The spin of three strongly repelling electrons on a seven-site cluster with eight bonds

The seven sites have one orbital each, and the eight bonds are 1–2–…–7, 1–3 and 3–7. The Hamiltonian is H = −t Σ hᵢⱼ + U Σ nᵢ↑nᵢ↓, where hᵢⱼ = Σσ (c†ᵢσ cⱼσ + h.c.) hops along a bond. Here t = −1, so energies are in units of |t|.

This finite Hubbard model holds three electrons, and E(S) is its lowest energy with total spin S. Which spin does the ground state have at large U, and from which U on can that be proved?

Each U that suffices for the proof is rounded up, as are bounds marked ≤, and any U up to which a trial state wins is rounded down. Ratios and percentages come from the printed numbers.

The one-electron levels are −1.93543, −1.61803, −1, 0, 0.61803, 1.46260 and 2.47283. The fully polarized state fills the lowest three, for an energy of −4.5535 at any U. Let T be the hopping, P project on states with no doubly occupied site, and Q = 1 − P. At U = ∞ only PTP is left.

S | multiplets in P | in Q | lowest of T | lowest of PTP
1/2 | 70 | 42 | −5.4889 | −4.3873
3/2 | 35 | 0 | −4.5535 | −4.5535

The quartet wins at U = ∞, and since that state feels no repulsion, its energy E* ≈ −4.5535 is an upper bound at every U. For another spin, let γ be the height of PTP above E*, and κ the depth of T below E*, so that Q(H − E*)Q ≥ U − κ. With B = QTP, the Schur complement shows that this spin lies above E* once U > κ + ‖B(PTP − E*)⁻¹B†‖, and more crudely once U > κ + ‖B‖²/γ. For S = 1/2 the crude value is about 0.9354 + 11.24/0.1662. Keeping all of QHQ gives the exact U at which the spin passes E*. Each value is rounded up and verified (0.02 s in all), and covers every larger U.

S | κ | γ | ‖B‖² | U that suffices: crude | with the resolvent | with all of QHQ
1/2 | 0.9354 | 0.1662 | 11.24 | 68.6 | 8.31 | 4.54

So the ground state is a quartet for every U ≥ 4.54. The crude test asks for 15 times that, and the resolvent for 1.83 times. Trial states show where full polarization fails. Moving the top electron to the lowest orbital with its spin reversed gains 0.9354, and costs U times the double occupancy Σ⟨nᵢ↑⟩⟨nᵢ↓⟩ = 2×0.055×0.055 + 0.474×0.474 + 2×0.325×0.186 + 2×0.383×0.022 ≈ 0.368. A Gutzwiller factor g on the doubly occupied amplitudes trades one for the other.

g | ⟨T⟩ − E* ≤ | double occupancy ≤ | beats E* for U <
1 | −0.9354 | 0.36829 | 2.53
0.7 | −0.7894 | 0.22220 | 3.55
0.5 | −0.4805 | 0.12721 | 3.77
0.3 | 0.0353 | 0.04986 | never

The best state with one reversed spin beats E* up to U = 4.53. The threshold for full polarization therefore lies between 4.53 and 4.54. The table's best Gutzwiller state gets to 83% of the latter. Uncertified values of E(S) − E*, for the spins that depend on U, are:

U | S = 1/2
0.5 | −0.763
1 | −0.614
2 | −0.373
5 | 0.045
10 | 0.132

Other electron numbers N < 7 go the same way. Near ties at U = ∞ are left undecided.

N | E* | other S | κ | γ | ‖B‖² | U with the resolvent | with all of QHQ
2 | −3.5535 (S = 1) | 0 | 0.3174 | 0.4111 | 10.93 | 5.2 | 1.33
4 | −4.7999 (S = 0) | 1 | 1.6890 | 0.0529 | 11.49 | 71.4 | 67.5
4 | the same | 2 | −0.2464 | 0.2464 | 0.00 | 0 | 0
5 | −4.0473 (S = 1/2) | 3/2 | 2.4416 | 0.0293 | 11.44 | 158 | 155
5 | the same | 5/2 | −0.1119 | 0.1119 | 0.00 | 0 | 0
6 | −2.473 (S = 1, 2 or 3, within 0.01) | – | – | – | – | – | –